Stability against breakup of ⁷Li p̄ K⁻ μ⁻

Four point charges move in continuous three-dimensional space, with H = Σ pᵢ²/2mᵢ + Σᵢ<ⱼ qᵢqⱼ/rᵢⱼ and ħ = 1. Particles 1 to 4 are ⁷Li, p̄, K⁻, μ⁻, with charges +3, −1, −1, −1 and masses 61.84, 8.88, 4.672, 1 in muon masses, so that energies are in muonic hartree. Only Coulomb forces act, and nothing decays. E is the bottom of the spectrum, at zero total momentum. Labels such as 12 name groups of particles. Is there a bound state, and by how much?

All bounds are rounded outwards (lower ones down, upper ones up). Percentages come from the printed numbers and, except the first trial function's, are rounded down.

By the HVZ theorem the continuum starts at the lowest breakup into two fragments. A trial energy proves binding only against lower bounds on those. A fragment with no attraction counts as 0, and a pair with attraction −g/r and ν = 1/mᵢ + 1/mⱼ has −g²/(2ν). Triples are bounded below by a verified local energy (Barta) or by their pairs. Upper bounds come from Gaussians or from their own breakups. Rounded outwards:
12 (⁷Li p̄): g = 3, ν = 1/61.84 + 1/8.88, energy [−34.943, −34.942]
13 (⁷Li K⁻): g = 3, ν = 1/61.84 + 1/4.672, energy [−19.548, −19.547]
14 (⁷Li μ⁻): g = 3, ν = 1/61.84 + 1, energy [−4.429, −4.428]
123 (⁷Li p̄ K⁻): [−45.246, −45.159], at least 29% below its pair 12
124 (⁷Li p̄ μ⁻): [−37.003, −36.938], at least 5.7% below its pair 12
134 (⁷Li K⁻ μ⁻): [−21.645, −21.593], at least 10% below its pair 13

The breakups are:
fragments | their charges | energy
123 + 4 | +1, −1 | [−45.246, −45.159]
124 + 3 | +1, −1 | [−37.003, −36.938]
12 + 34 | +2, −2 | [−34.943, −34.942]
134 + 2 | +1, −1 | [−21.645, −21.593]
13 + 24 | +2, −2 | [−19.548, −19.547]
14 + 23 | +2, −2 | [−4.429, −4.428]
234 + 1 | −3, +3 | 0
The lowest is 123 + 4. If the lowest breakup has oppositely charged fragments, their 1/r tail binds them. Here every breakup is of that type. So the system is bound whatever a trial function gives.

A first trial function is exp(−Σ aᵢⱼrᵢⱼ²), with a₁₂ = 150, a₁₃ = 26, a₁₄ = 0.28 and the rest zero. Its kinetic energy is (3/2)Σaν ≈ (3/2)(150 × 0.1288 + 26 × 0.2302 + 0.28 × 1.016) ≈ 38.4. Each ⟨1/r⟩ is √(8/(πΩ)), where Ω is the pair's resistance in a network of conductances aᵢⱼ: Ω₁₂ = 0.006667, Ω₁₃ = 0.03846, Ω₁₄ = 3.571, Ω₂₃ = 0.04513, Ω₂₄ = 3.578, Ω₃₄ = 3.610. The potential energy is −3 × 19.54 − 3 × 8.137 − 3 × 0.8445 + 7.512 + 0.8436 + 0.8399 ≈ −76.4. The total, about −38.0, is 16% short of −45.246.

Sums of such Gaussians, with every aᵢⱼ locally optimized as a random search adds terms, under a growing cap on their widths, give in ball arithmetic the upper bounds U. Margins are relative, and rounded down.
Gaussians | U | margin below −45.246 | below −45.159 (no proof) | seconds
1 | −38.0 | −16.1% | −15.9% | 0.05
3 | −43.9 | −2.98% | −2.79% | 0.2
8 | −45.3 | 0.119% | 0.312% | 0.6
20 | −45.609 | 0.802% | 0.996% | 2.1
60 | −45.674 | 0.945% | 1.14% | 5.7
200 | −45.679 | 0.956% | 1.15% | 21

U first passes −45.246 with eight Gaussians. The system is bound, by at least 0.433. A separate splitting of H into triples gives E ≥ −45.88, so the binding energy is at most 0.721.

In the last trial state (⟨1/r⟩ is rounded so as to raise the energy, and ⟨r⟩ is uncertified):
pairs | qᵢqⱼ | ⟨1/r⟩ | ⟨r⟩ | ⟨r⟩ of the pair alone
12 | −3 | 22.493 | 0.0675 | 0.0644
13 | −3 | 10.359 | 0.149 | 0.115
14 | −3 | 1.0570 | 1.45 | 0.508
23 | +1 | 8.2956 | 0.168 | –
24 | +1 | 1.0506 | 1.45 | –
34 | +1 | 1.0273 | 1.46 | –